The best order of 7 unequal inverse-square repellers in a linear harmonic trap

7 classical particles move on the x axis: 2 of kind A (charge q = 1, trap energy 0.5x²), 2 of kind B (charge q = 2, trap energy x²), 2 of kind C (charge q = 4, trap energy 2x²) and 1 of kind D (charge q = 9, trap energy 4.5x²). A pair at distance r adds qq′/r². Find the order in the ground state, and enclose its energy E₀.

Bounds, including the cost of other orders, are rounded outwards (lower ones down, upper ones up), and the closest rival's energy down and its slack up. Percentages come from the printed bounds.

Clusters first. Write each trap energy as kx²/2. The k total 23, so Lagrange's identity bounds the trap energy below by Σ_pairs kk′r²/46, and each pair can be minimized alone.
pair | number | energy | best r | minimum
AA | 1 | (1/46)r² + 1/r² | 2.604 | 0.2949
AB | 4 | (1/23)r² + 2/r² | 2.604 | 0.5898
AC | 4 | (2/23)r² + 4/r² | 2.604 | 1.1795
AD | 2 | (9/46)r² + 9/r² | 2.604 | 2.6540
BB | 1 | (2/23)r² + 4/r² | 2.604 | 1.1795
BC | 4 | (4/23)r² + 8/r² | 2.604 | 2.3591
BD | 2 | (9/23)r² + 18/r² | 2.604 | 5.3079
CC | 1 | (8/23)r² + 16/r² | 2.604 | 4.7181
CD | 2 | (18/23)r² + 36/r² | 2.604 | 10.6158
So E₀ ≥ 59.86. The sum of a triple's three such pair energies has the minimum (certified as below) ABA 1.719 (×2), ACA 2.934 (×2), ADA 5.909 (×1), ABB 2.800 (×2), ACB 4.652 (×8), ADB 9.142 (×4), ACC 8.019 (×2), ADC 15.558 (×4), BCB 6.878 (×2), BDB 12.935 (×1), BCC 11.201 (×2), BDC 20.424 (×4), CDC 29.980 (×1). Each pair lies in 5 triples, and dividing the total by 5 gives E₀ ≥ 66.72. The 35 clusters of 4, divided by 10, give 74.40. The 21 clusters of 5, divided by 10, give 80.96.

In a fixed order each pair energy is convex in x′ − x, so it lies above its tangent at trial positions, a constant force 2qq′/r³. The particles then decouple. With G the net force on one from the others, minimizing kx²/2 − Gx gives E ≥ E_trial − Σ (kx − G)²/(2k) for that whole order. Take ABCDCBA at −4.08, −3, −1.72, 0, 1.72, 3, 4.08. For each later particle, a row gives the distance, the pair energy and the force on that particle.
A₁ | 1.08, 1.7147, 3.175 | 2.36, 0.7182, 0.609 | 4.08, 0.5407, 0.265 | 5.8, 0.1189, 0.041 | 7.08, 0.0399, 0.011 | 8.16, 0.015, 0.004
B₂ | 1.28, 4.8828, 7.629 | 3, 2, 1.333 | 4.72, 0.3591, 0.152 | 6, 0.1111, 0.037 | 7.08, 0.0399, 0.011
C₃ | 1.72, 12.1687, 14.15 | 3.44, 1.3521, 0.786 | 4.72, 0.3591, 0.152 | 5.8, 0.1189, 0.041
D₄ | 1.72, 12.1687, 14.15 | 3, 2, 1.333 | 4.08, 0.5407, 0.265
C₅ | 1.28, 4.8828, 7.629 | 2.36, 0.7182, 0.609
B₆ | 1.08, 1.7147, 3.175
particle | G | kx | slack
A₁ | −4.105 | −4.08 | 0.00031
B₂ | −5.987 | −6 | 4.2×10⁻⁵
C₃ | −6.891 | −6.88 | 1.5×10⁻⁵
D₄ | 0 | 0 | 0
C₅ | 6.891 | 6.88 | 1.5×10⁻⁵
B₆ | 5.987 | 6 | 4.2×10⁻⁵
A₇ | 4.105 | 4.08 | 0.00031
The rows' pair energies sum to 3.1474 + 7.3929 + 13.9988 + 14.7094 + 5.601 + 1.7147, and the trap adds 46.4800. The minimum for ABCDCBA is therefore in [93.0434, 93.0442].

trial for ABCDCBA | lower | upper | gap/E₀
equal spacing 1.4 from −4.2, matched to the equilibrium | 28 | 99 | 76%
equilibrium rounded to 0.1 | 92.75 | 93.07 | 0.34%
equilibrium rounded to 0.01 | 93.04342 | 93.04416 | 0.00080%
equilibrium rounded to 0.001 | 93.044000 | 93.044087 | 9.4×10⁻⁵%
Measured from the final upper bound, the cluster bounds leave 36%, 28%, 20% and 13%.

The closest rival, ABCDCAB, taken at −4.09, −3.01, −1.73, −0.01, 1.71, 2.78, 3.73, has the unbalanced forces −0.015, 0.034, 0.037, 0.171, −0.183, 0.028, −0.032, so it can't go below its energy less its slack, 93.839 − 0.008 = 93.831. Certifying all 318 orders (up to reflection) at their equilibria, in interval arithmetic, took 0.3 s. The table has the lowest 14 and the highest two.
rank | order | spacings | E, at least
1 | ABCDCBA | 1.08, 1.28, 1.72, 1.72, 1.28, 1.08 | 93.044078
2 | ABCDCAB | 1.08, 1.28, 1.72, 1.71, 1.07, 0.95 | 93.838
3 | AACDCBB | 0.90, 1.16, 1.76, 1.69, 1.21, 1.13 | 93.903
4 | ABBDCCA | 1.07, 1.05, 1.50, 1.68, 1.43, 1.34 | 94.10
5 | ABCDBCA | 1.08, 1.28, 1.71, 1.45, 1.19, 1.34 | 94.12
6 | AABCDCB | 0.87, 0.91, 1.19, 1.68, 1.77, 1.41 | 94.13
7 | AACCDBB | 0.89, 1.14, 1.37, 1.66, 1.57, 1.16 | 94.45
8 | AABDCCB | 0.88, 0.93, 1.55, 1.66, 1.38, 1.39 | 94.51
9 | ABCDACB | 1.08, 1.28, 1.71, 1.25, 1.00, 1.38 | 94.54
10 | ABCCDBA | 1.07, 1.26, 1.34, 1.66, 1.66, 1.11 | 94.54
11 | ABACDCB | 1.05, 0.86, 1.00, 1.68, 1.77, 1.41 | 94.60
12 | BACDCAB | 0.95, 1.07, 1.71, 1.71, 1.07, 0.95 | 94.63
13 | ABBCDCA | 1.06, 1.02, 1.15, 1.66, 1.82, 1.36 | 94.63
14 | AACDBCB | 0.89, 1.16, 1.75, 1.42, 1.15, 1.38 | 94.66
317 | CCAABBD | 1.41, 0.85, 0.56, 0.67, 0.83, 1.35 | 111.42
318 | CCBAABD | 1.42, 1.02, 0.67, 0.55, 0.68, 1.33 | 111.71
The first equilibrium's energy is at most 93.044079. So 93.044078 ≤ E₀ ≤ 93.044079, and the ground state is ABCDCBA. Any inequivalent order costs at least 0.79 more, about 0.85% of E₀.